Counting the levels of OH⁸⁺ under −1.28 at R = 10

An electron in ℝ³ has H = −½Δ − 8/r_A − 1/r_B in atomic units, with A and B fixed 10 apart. How many states, not counting spin, lie below E = −1.28?

Intervals for energies are rounded outwards (lower ends down, upper ends up). The percentage comes from the printed numbers.

The united atom, of charge 9, has n < 45/8 there, or 1 + 4 + 9 + 16 + 25 = 55 states. The classical phase space holds 47.6. None of this is a proof.

With ξ = (r_A+r_B)/10, η = (r_B−r_A)/10 and axial angular momentum ±m, 2r_Ar_B(H + 1.28) splits into
X = −∂(ξ²−1)∂ + m²/(ξ²−1) + 64(ξ²−1) − 90ξ and Y = −∂(1−η²)∂ + m²/(1−η²) + 64(1−η²) − 70η.
Its positive prefactor keeps the number of negative directions, so each pair of eigenvalues with αᵢ + βⱼ < 0 is one level under −1.28, whose united-atom name has l = j+m and n = i+l+1. On Laguerre and Legendre series X and Y are diagonal plus squares. Dropping all squares gives αᵢ ≥ 16(2i+m+1) − m²/4 − 116.015625 and βⱼ ≥ l(l+1) − 70. Keeping the squares among the first N and L coefficients raises these floors, and setting the other coefficients to zero gives ceilings. That brackets the number of levels at each m:
N | L | m=0 | m=1 | m=2 | m=3 | m=4 | m≥5 | states | time
0 | 0 | 0–54 | 0–41 | 0–31 | 0–22 | 0–15 | 0–14 | 0–300 | 1 ms
2 | 3 | 4–45 | 3–35 | 2–23 | 1–15 | 0–7 | 0–5 | 16–215 | 9 ms
3 | 5 | 8–36 | 5–25 | 3–15 | 2–8 | 1–3 | 0–1 | 30–140 | 10 ms
4 | 7 | 11–27 | 7–18 | 5–9 | 3–4 | 1 | 0 | 43–91 | 10 ms
5 | 9 | 14–22 | 9–13 | 6 | 3 | 1 | 0 | 52–68 | 20 ms
6 | 12 | 16 | 10 | 6 | 3 | 1 | 0 | 56 | 20 ms

Here are the eigenvalues, each certified to a unit in its last place, and the last β with which each α has a negative sum. All of them grow with m, so the first empty m ends the list.
m = 0: α = −79.5, −54.8, −25.2, 8.3, 45.3, 85.3, …; β = −50.9, −14.2, 19.0, 48.1, 71.9, 78.8, 88.0, …. −79.5 pairs up to 78.8 (1sσ to 6hσ); −54.8 pairs up to 48.1 (2sσ to 5fσ); −25.2 pairs up to 19.0 (3sσ to 5dσ); 8.3 pairs up to −14.2 (4sσ, 5pσ); 45.3 pairs up to −50.9 (5sσ).
m = 1: α = −68.5, −41.1, −9.4, 25.9, 64.4, …; β = −31.7, 3.3, 34.6, 61.4, 81.3, …. −68.5 pairs up to 61.4 (2pπ to 5gπ); −41.1 pairs up to 34.6 (3pπ to 5fπ); −9.4 pairs up to 3.3 (4pπ, 5dπ); 25.9 pairs up to −31.7 (5pπ).
m = 2: α = −57.1, −27.3, 6.4, 43.4, …; β = −12.3, 21.1, 50.4, 74.6, …. −57.1 pairs up to 50.4 (3dδ to 5gδ); −27.3 pairs up to 21.1 (4dδ, 5fδ); 6.4 pairs up to −12.3 (5dδ).
m = 3: α = −45.5, −13.4, 22.1, …; β = 7.3, 39.0, 66.3, …. −45.5 pairs up to 39.0 (4fφ, 5gφ); −13.4 pairs up to 7.3 (5fφ).
m = 4: α = −33.6, 0.5, …; β = 27.2, 57.1, …. −33.6 pairs up to 27.2 (5gγ).
m = 5: α = −21.5, …; β = 47.5, …. No sum is negative.
That makes exactly 16 + 2×(10 + 6 + 3 + 1) = 56 states.

Compared with the united atom, 6hσ has sunk below −1.28. As 56 > 55, merging the nuclei, which does bound the ground state from below, fails for excited ones. The last level in is 6hσ, in [−1.312, −1.311], and the first out is 7iσ, in [−1.075, −1.074]. Phase space was 15% too low.

At R = 5, X's last terms become 16(ξ²−1) − 45ξ, and Y's 16(1−η²) − 35η.
m = 0: α = −44.0, −34.3, −19.8, −1.9, 19.0, 42.3, …; β = −24.2, −3.6, 13.9, 27.6, 35.8, 42.9, 53.5, …. −44.0 pairs up to 42.9 (1sσ to 6hσ); −34.3 pairs up to 27.6 (2sσ to 5fσ); −19.8 pairs up to 13.9 (3sσ to 5dσ); −1.9 pairs up to −3.6 (4sσ, 5pσ); 19.0 pairs up to −24.2 (5sσ).
m = 1: α = −41.2, −28.2, −11.8, 7.8, 29.9, …; β = −13.1, 6.1, 22.0, 33.8, 42.8, …. −41.2 pairs up to 33.8 (2pπ to 5gπ); −28.2 pairs up to 22.0 (3pπ to 5fπ); −11.8 pairs up to 6.1 (4pπ, 5dπ); 7.8 pairs up to −13.1 (5pπ).
m = 2: α = −37.5, −22.2, −3.9, 17.2, …; β = −1.7, 16.1, 30.7, 42.2, …. −37.5 pairs up to 30.7 (3dδ to 5gδ); −22.2 pairs up to 16.1 (4dδ, 5fδ); −3.9 pairs up to −1.7 (5dδ).
m = 3: α = −33.4, −16.0, 3.9, …; β = 10.2, 26.9, 40.7, …. −33.4 pairs up to 26.9 (4fφ, 5gφ); −16.0 pairs up to 10.2 (5fφ).
m = 4: α = −28.9, −9.8, …; β = 22.6, 38.6, …. −28.9 pairs up to 22.6 (5gγ).
m = 5: α = −24.2, …; β = 35.9, …. No sum is negative.
That makes exactly 16 + 2×(10 + 6 + 3 + 1) = 56 states.

At R = 20, X's last terms become 256(ξ²−1) − 180ξ, and Y's 256(1−η²) − 140η.
m = 0: α = −153.0, −96.4, −35.2, 30.0, 98.9, 171.2, …; β = −104.8, −36.1, 28.9, 89.9, 146.2, 166.0, …. −153.0 pairs up to 146.2 (1sσ to 5gσ); −96.4 pairs up to 89.9 (2sσ to 5fσ); −35.2 pairs up to 28.9 (3sσ to 5dσ); 30.0 pairs up to −36.1 (4sσ, 5pσ); 98.9 pairs up to −104.8 (5sσ).
m = 1: α = −125.8, −66.8, −3.6, 63.5, 134.1, …; β = −69.5, −2.6, 60.5, 119.2, 173.0, …. −125.8 pairs up to 119.2 (2pπ to 5gπ); −66.8 pairs up to 60.5 (3pπ to 5fπ); −3.6 pairs up to −2.6 (4pπ, 5dπ); 63.5 pairs up to −69.5 (5pπ).
m = 2: α = −98.5, −37.3, 28.0, 96.9, …; β = −34.1, 31.0, 92.0, 148.4, …. −98.5 pairs up to 92.0 (3dδ to 5gδ); −37.3 pairs up to 31.0 (4dδ, 5fδ); 28.0 pairs up to −34.1 (5dδ).
m = 3: α = −71.0, −7.6, 59.6, …; β = 1.4, 64.6, 123.5, …. −71.0 pairs up to 64.6 (4fφ, 5gφ); −7.6 pairs up to 1.4 (5fφ).
m = 4: α = −43.3, 22.1, …; β = 37.0, 98.3, …. −43.3 pairs up to 37.0 (5gγ).
m = 5: α = −15.6, …; β = 72.8, …. No sum is negative.
That makes exactly 15 + 2×(10 + 6 + 3 + 1) = 55 states. From R = 10, the list loses 6hσ.